Spin-1 Ising chain, with J₁, J₂, K₁, K₂ and D

An infinite chain has spins S = 0 or ±1. The energy is the sum over i of w = J₁Sᵢ₋₁Sᵢ + J₂Sᵢ₋₂Sᵢ + K₁Sᵢ₋₁²Sᵢ² + K₂Sᵢ₋₂²Sᵢ² + DSᵢ². Bound the least energy per site, E₀, over all sequences, for (J₁, J₂, K₁, K₂, D) = (−1, 2, 2, 2, −2), (−3, 3, 1, 2, −1) and (−9, 3, −2, 8, 4).

A sequence is a walk v → v′ on 9 states, the last two symbols, and w(x) is the cost of appending x. For any function u, u(v′) − u(v) telescopes, so E₀ ≥ min [w + u(v′) − u(v)] over all steps. Any cycle's mean cost is an upper bound, and the best u reaches the minimum mean cycle.

For (−1, 2, 2, 2, −2), no step is cheaper than appending − to +0, so E₀ ≥ −2 + 2 − 2 = −2. Howard's policy iteration chooses one step p from each state, at first the cheapest. It keeps the best cycle, reroutes the states that miss it, and solves u(v) = w − (cycle mean) + u(v′) along p. The next round takes the steps of least w + u(v′). The table gives each round's p, after rerouting, and its u.

v | w(+) | w(0) | w(−) | p₁ | u₁
++ | 3 | 0 | 1 | 0 | 0
+0 | 2 | 0 | −2 | − | −1
+− | 5 | 0 | −1 | − | 0
0+ | −1 | 0 | 1 | + | 0
00 | −2 | 0 | −2 | + | −1
0− | 1 | 0 | −1 | − | 0
−+ | −1 | 0 | 5 | + | 0
−0 | −2 | 0 | 2 | + | −1
−− | 1 | 0 | 3 | 0 | 0

Round 1: repeating (0−−0++) gives E₀ ≤ −1. Take u = u₁. Then no excess Δ = w + u(v′) − u(v) + 1 is negative:

v | u | Δ(+) | Δ(0) | Δ(−)
++ | 0 | 4 | 0 | 2
+0 | −1 | 4 | 1 | 0
+− | 0 | 6 | 0 | 0
0+ | 0 | 0 | 0 | 2
00 | −1 | 0 | 1 | 0
0− | 0 | 2 | 0 | 0
−+ | 0 | 0 | 0 | 6
−0 | −1 | 0 | 1 | 4
−− | 0 | 2 | 0 | 4

Δ vanishes along −0 → 0+ → +0 → 0− → −0, which repeats (+0−0), so E₀ = (K₂ + D − J₂)/2 = −1. Other cycles, such as (++0−0) and (+0−−0), have no excess either. In all, 8 steps on 6 states lie on such cycles. The largest eigenvalue of their adjacency matrix is the root 1.3247 of x³ − x − 1, whose logarithm, 0.281, is the residual entropy per site. Now vary J₂ alone. As E₀ is concave, certificates at the crossings and limits (not shown) prove the whole table.

a ground state | E₀ | range
(+) | 1 + J₂ | J₂ ≤ −2
(++0) | (J₂ − 1)/3 | −2 ≤ J₂ ≤ −5/4
(++00) | −3/4 | −5/4 ≤ J₂ ≤ 5/4
(++0−−0) | (−1 − J₂)/3 | 5/4 ≤ J₂ ≤ 2
(+0−0) | −J₂/2 | 2 ≤ J₂ ≤ 4
(++−−) | 2 − J₂ | J₂ ≥ 4

For (−3, 3, 1, 2, −1), no step is cheaper than appending − to +−, so E₀ ≥ −3 − 3 + 1 + 2 − 1 = −4.

v | w(+) | w(0) | w(−) | p₁ | u₁
++ | 2 | 0 | 2 | 0 | 0
+0 | 4 | 0 | −2 | − | −5/3
+− | 8 | 0 | −4 | − | −7/3
0+ | −3 | 0 | 3 | + | −4/3
00 | −1 | 0 | −1 | + | −2/3
0− | 3 | 0 | −3 | − | −4/3
−+ | −4 | 0 | 8 | + | −7/3
−0 | −2 | 0 | 4 | + | −5/3
−− | 2 | 0 | 2 | 0 | 0

Round 1: repeating (0−−0++) gives E₀ ≤ −5/3. Take u = u₁. Then no excess Δ = w + u(v′) − u(v) + 5/3 is negative:

v | u | Δ(+) | Δ(0) | Δ(−)
++ | 0 | 11/3 | 0 | 4/3
+0 | −5/3 | 6 | 8/3 | 0
+− | −7/3 | 29/3 | 7/3 | 0
0+ | −4/3 | 0 | 4/3 | 11/3
00 | −2/3 | 0 | 5/3 | 0
0− | −4/3 | 11/3 | 4/3 | 0
−+ | −7/3 | 0 | 7/3 | 29/3
−0 | −5/3 | 0 | 8/3 | 6
−− | 0 | 4/3 | 0 | 11/3

Δ vanishes along −0 → 0+ → ++ → +0 → 0− → −− → −0, which repeats (++0−−0), so E₀ = (J₁ − J₂ + K₁ + K₂ + 2D)/3 = −5/3. No other cycle ties. A cheapest fault, …(++0−−0) ++0−0 (++0−−0)…, pays 4/3 on 0− → −0. Now vary J₂ alone.

a ground state | E₀ | range
(+) | J₂ − 1 | J₂ ≤ 0
(++00) | −1 | 0 ≤ J₂ ≤ 1
(++0−−0) | (−2 − J₂)/3 | 1 ≤ J₂ ≤ 4
(++−−) | 2 − J₂ | J₂ ≥ 4

For (−9, 3, −2, 8, 4), no step is cheaper than appending + to 0+, so E₀ ≥ −9 − 2 + 4 = −7.

v | w(+) | w(0) | w(−) | p₁ | u₁ | p₂ | u₂
++ | 4 | 0 | 16 | 0 | 0 | 0 | 0
+0 | 15 | 0 | 9 | 0 | 0 | 0 | −3/4
+− | 22 | 0 | −2 | − | −2 | − | −5/4
0+ | −7 | 0 | 11 | + | −7 | + | −25/4
00 | 4 | 0 | 4 | 0 | 0 | + | −3/2
0− | 11 | 0 | −7 | − | −7 | − | −25/4
−+ | −2 | 0 | 22 | + | −2 | + | −5/4
−0 | 9 | 0 | 15 | 0 | 0 | 0 | −3/4
−− | 16 | 0 | 4 | 0 | 0 | 0 | 0

Gaps are relative to the full range of the energy per site, from the minimum to the maximum mean cycle, 91/4.
Round 1: repeating (0) gives E₀ ≤ 0. A worst step, 00 → 0+, gives E₀ ≥ 4 − 7 = −3, a gap of 13%.
Round 2: repeating (00++) gives E₀ ≤ −3/4. Take u = u₂. Then no excess Δ = w + u(v′) − u(v) + 3/4 is negative:

v | u | Δ(+) | Δ(0) | Δ(−)
++ | 0 | 19/4 | 0 | 31/2
+0 | −3/4 | 41/4 | 0 | 17/4
+− | −5/4 | 91/4 | 5/4 | 0
0+ | −25/4 | 0 | 25/4 | 67/4
00 | −3/2 | 0 | 3/4 | 0
0− | −25/4 | 67/4 | 25/4 | 0
−+ | −5/4 | 0 | 5/4 | 91/4
−0 | −3/4 | 17/4 | 0 | 41/4
−− | 0 | 31/2 | 0 | 19/4

Δ vanishes along 00 → 0+ → ++ → +0 → 00, which repeats (++00), so E₀ = (J₁ + K₁ + 2D)/4 = −3/4. Other cycles, such as (00−−), have no excess either. In all, 8 steps on 7 states lie on such cycles. The largest eigenvalue of their adjacency matrix is the root 1.1892 of x⁴ − 2, whose logarithm, 0.173, is the residual entropy per site. Now vary D alone.

a ground state | E₀ | range
(+) | D | D ≤ −6
(++0−−0) | (2D − 6)/3 | −6 ≤ D ≤ −9/2
(++00) | (2D − 11)/4 | −9/2 ≤ D ≤ 11/2
(0) | 0 | D ≥ 11/2